The Hartree–Fock weight in FBS, from energy moments

FBS is linear, in the order F–B–S along z. It has F–B = 1.28 Å and B–S = 1.62 Å. Ĥ is the Coulomb Hamiltonian of 16 electrons (14 more are frozen) in 11 orbitals: 6σ² 7σ² 8σ² 2π⁴ 9σ² 3π⁴ of Hartree–Fock (RHF) in cc-pVDZ, and the lowest 3 of the 4 virtual combinations closest to the STO-3G space. Its rounded integrals define a finite-basis problem, not the continuum one. Energies are in mEh, with totals counted from E(RHF) = −521.734 Eh. The Fock levels are 6σ −1709 (83% on F), 7σ −976 (69% on S), 8σ −851 (85% on F), 2π −758 (90% on F), 9σ −541 (77% on S), 3π −401 (79% on S), 4π 224 (73% on B) and 10σ 355 (59% on B). Percentages are uncertified weights of orbitals on atoms and, below, of vectors in excitations i → a of the RHF determinant (only the largest are listed).

ψ is the lowest of 2377 ¹A₁ states (in C₂v), with energy E₀. Bound w = |⟨Φ|ψ⟩|², for the RHF determinant Φ, from its Lanczos coefficients a_k (diagonal) and b_k, which encode its energy moments, and a sharp floor under the second level. Bounds are rounded outwards. Widths are taken from the printed bounds; other table entries, intermediate steps and diagnostics use unrounded values.

As exceptions, (V/D)², the share of the variance and the share of the slack come from the printed numbers.

The second ¹A₁ level (92% 3π → 4π), rounded down, is β = 234. A verified Cholesky factorization of Ĥ − β plus a rank-one term proves that only ψ lies below it (this step needs the whole matrix, and is not timed below). So w is Φ's whole weight below 234. These are the heaviest excitations in ψ, each with the norm V and mean energy D of its part of ĤΦ, and the first-order weight (V/D)² (all uncertified):
excitation | coupling V | energy D | (V/D)² | weight in ψ
3π² → 4π² | 149 | 1070 | 0.019 | 0.021
9σ 3π → 4π 10σ | 124 | 1278 | 0.0094 | 0.0087
2π² → 4π² | 105 | 1962 | 0.0029 | 0.0032
8σ 2π → 4π 10σ | 110 | 2041 | 0.0029 | 0.0032
3π → 4π | 0 | – | 0 | 0.0029

Their V² make up 67% of the variance, b₁² = 301.57². With a₁ = 0, Cantelli's inequality gives w ≥ 234²/(234² + 301.57²) ≈ 0.375. Next, a₂ = 1823.08, so the Ritz values are 911.54 ∓ √(911.54² + 301.57²) = −48.59 and 1871.67. As E₀ is below the first, averaging (Ĥ − 1871.67)² in Φ gives w ≤ (301.57² + 1871.67²)/1920.26² ≈ 0.975 (Gauss). For the other side, the pivots of the Lanczos matrix minus β start from d₁ = −234, with d₂ = 1823.08 − 234 + 301.57²/234 = 1977.7. Closing the chain with a* = β + b₂²/d₂ = 234 + 1019.02²/1977.7 = 759.1 makes β an eigenvalue, with the levels −119.5, 234 and 2467.7 (Gauss–Radau) and the lowest eigenvector (1, −0.3964, 0.4598). No spectrum with these moments has less weight below β (Chebyshev–Markov–Stieltjes), so w ≥ 1/(1 + 0.3964² + 0.4598²) ≈ 0.730.

Repeating this for 10 steps (24 ms to find a_k and b_k), the lowest levels also enclose E₀ (Lehmann, Ritz). The last column uses the uncertified w = 0.94789:
k | a_k | b_k | d_k | a* | E₀ ≥ | E₀ ≤ | w ≥ | w ≤ | width/(1 − w)
1 | 0 | 302 | −234 | −155 | −388.7 | 0 | 0.375 | 1 | 12
2 | 1823 | 1019 | 1978 | 759 | −119.6 | −48.5 | 0.730 | 0.975 | 4.7
3 | 3401 | 1873 | 2642 | 1562 | −80.4 | −57.5 | 0.858 | 0.962 | 2.0
4 | 5172 | 2743 | 3610 | 2318 | −69.3 | −60.1 | 0.907 | 0.957 | 0.96
5 | 6300 | 3252 | 3981 | 2891 | −65.5 | −61.2 | 0.927 | 0.954 | 0.52
6 | 7073 | 3391 | 4182 | 2983 | −63.8 | −61.8 | 0.937 | 0.952 | 0.29
7 | 6942 | 3165 | 3959 | 2764 | −63.01 | −62.08 | 0.9429 | 0.9500 | 0.14
8 | 6907 | 3820 | 4143 | 3757 | −62.71 | −62.20 | 0.9452 | 0.9493 | 0.079
9 | 6955 | 2949 | 3198 | 2953 | −62.56 | −62.30 | 0.9463 | 0.9487 | 0.046
10 | 6647 | 3330 | 3693 | 3237 | −62.49 | −62.34 | 0.9470 | 0.9484 | 0.027

At k = 3, 86% of the slack is in the lower bound, whose spectrum puts 0.12 at 234. The true second level has no weight, and the heaviest excited levels have 0.0051 at 347 (71% 3π → 4π), 0.0049 at 585 (59% 2π → 4π) and 0.0034 at 1042 (24% 2π 9σ → 4π 10σ), uncertified. Lowering β to 86 or −3 would leave w ≥ 0.663 or 0.227. Knowing E₀ = −62.40 would give Eckart's w ≥ 234/296.40 ≈ 0.789, and Gordon's w ≤ 1/(1 + (62.40/301.57)²) ≈ 0.959, and then [0.916, 0.953] at k = 2, [0.937, 0.950] at k = 3 and [0.9436, 0.9490] at k = 4.

Varying B–S, with new orbitals each time:
B–S | b₁ | a₂ | b₂ | β | w ≥ (Cantelli) | w at k = 2 | w later | heaviest excitation
1.40 Å | 311 | 1973 | 1025 | 320 | 0.513 | [0.820, 0.977] | [0.9553, 0.9581] at k = 7 | 2.0% 3π² → 4π²
1.62 Å | 302 | 1823 | 1019 | 234 | 0.375 | [0.730, 0.975] | [0.9452, 0.9493] at k = 8 | 2.1% 3π² → 4π²
1.90 Å | 285 | 1597 | 973 | 154 | 0.225 | [0.586, 0.971] | [0.9251, 0.9292] at k = 11 | 2.0% 9σ 3π → 4π 10σ
2.20 Å | 254 | 1422 | 934 | 103 | 0.141 | [0.456, 0.971] | [0.8905, 0.8940] at k = 14 | 3.9% 9σ 3π → 10σ 4π
2.60 Å | 223 | 1374 | 886 | 77 | 0.106 | [0.399, 0.976] | [0.9028, 0.9075] at k = 14 | 3.5% 9σ 3π → 10σ 4π

So w is lower at 2.20 Å than at any other value shown.